Lowest level of a hexomino with repulsive, hard and free walls

· A B C D
E F · · ·

In the union of these 6 unit squares, a particle has the energy ∫|∇ψ|² + ∮αψ², so that ∂ψ/∂n + αψ = 0 on the boundary. Here α = 0 (free, or Neumann) along the bottom of EF; α = ∞ (hard, ψ = 0) along the bottom of BCD and the right of D; and α = 2 on every other wall. Bound the lowest eigenvalue λ, in the continuum. Also bound s = ∫ψ² over the walls with α = 2, for the normalized ground state.

Bounds are rounded outwards (lower ones down, upper ones up). Gaps and the bounds on s come from the printed numbers.

Along a straight run of squares, the energy per unit probability is at least the lowest level of an interval with the same length and end coefficients.

direction | runs | length | α at the ends | level ≥
along x | ABCD | 4 | 2, ∞ | 0.491
along x | EF | 2 | 2, 2 | 1.159
along y | AF | 2 | 0, 2 | 0.399
along y | B, C, D | 1 | 2, ∞ | 5.239
along y | E | 1 | 0, 2 | 1.159

No square's two runs are cheaper than A's, so slicing gives λ ≥ 0.89.

From above, try a piecewise bilinear ψ with these corner values:

 ·  0  2  0  0  0
 5  9  0  0  0  0
10 20 10  ·  ·  ·

Summed over A to F, ∫|∇ψ|² = (268 + 16 + 0 + 0 + 714 + 1204)/6 = 367 and ∫ψ² = (376 + 16 + 0 + 0 + 4704 + 4024)/36 = 760/3. The integral of ψ² is 515/3 where α = 2. So λ ≤ 2131/760 ≤ 2.804.

Hersch's method gives each shared edge its own number p, and adds p∫ψ² over that edge to the energy on one side and −p∫ψ² on the other, which changes nothing in total. Each square then separates into intervals with these Robin coefficients at their ends (α at walls), and λ is at least the lowest square's level. The table gives each interval's two coefficients and its ground state, with rounded constants and coordinates measured within the square, and adds up the exact levels, each rounded down.

square | x ends: ground state | y ends: ground state | level ≥
A | (2, 1.77): cos(1.68x − 0.87) | (−0.99, 2): sinh(0.857(1−y) + 0.46) | 2.830 − 0.735 = 2.095
B | (−1.77, 1.77): exp(−1.77x) | (∞, 2): sin(2.29y) | −3.133 + 5.239 = 2.106
C | (−1.77, 1.87): sinh(1.77(1−x) + 1.8) | (∞, 2): sin(2.29y) | −3.123 + 5.239 = 2.116
D | (−1.87, ∞): sinh(1.76(1−x)) | (∞, 2): sin(2.29y) | −3.109 + 5.239 = 2.130
E | (2, −0.15): sin(0.967x + 0.45) | (0, 2): cos(1.08y) | 0.934 + 1.159 = 2.093
F | (0.15, 2): sin(1.17(1−x) + 0.53) | (0, 0.99): cos(0.857y) | 1.367 + 0.734 = 2.101

Hence λ ≥ 2.093, set by E. Subdividing tightens this. Each row below uses the optimal p on its grid for the lower bound, and Rayleigh–Ritz with piecewise biquadratic functions for the upper one. Graded parts grow as 1:3:5:… from both ends.

parts per side | numbers p | functions | lower | upper | gap/upper | time
1 | 5 | 30 | 2.098 | 2.286 | 8.2% | 7 ms
2 equal | 34 | 108 | 2.134 | 2.254 | 5.3% | 20 ms
4 graded | 164 | 408 | 2.171 | 2.225 | 2.4% | 30 ms
8 graded | 712 | 1584 | 2.191 | 2.215 | 1.1% | 90 ms
16 graded | 2960 | 6240 | 2.2007 | 2.2105 | 0.44% | 0.3 s

If α = 2 is changed to β, the old ground state shows that the new level is at most 2.2105 + (β − 2)s.

β | lower | upper | hence
1 | 1.534 | 1.551 | s ≤ 0.677
1.8 | 2.089 | 2.105 | s ≤ 0.608
2.2 | 2.296 | 2.310 | s ≥ 0.427
3 | 2.617 | 2.630 | s ≥ 0.406

The best biquadratic trial state has s = 0.513, with 29.3% along the right of F, 28.3% along the top of E, 26.7% along the left of E, 11.6% along the left of A and 4.1% along the top of ABCD.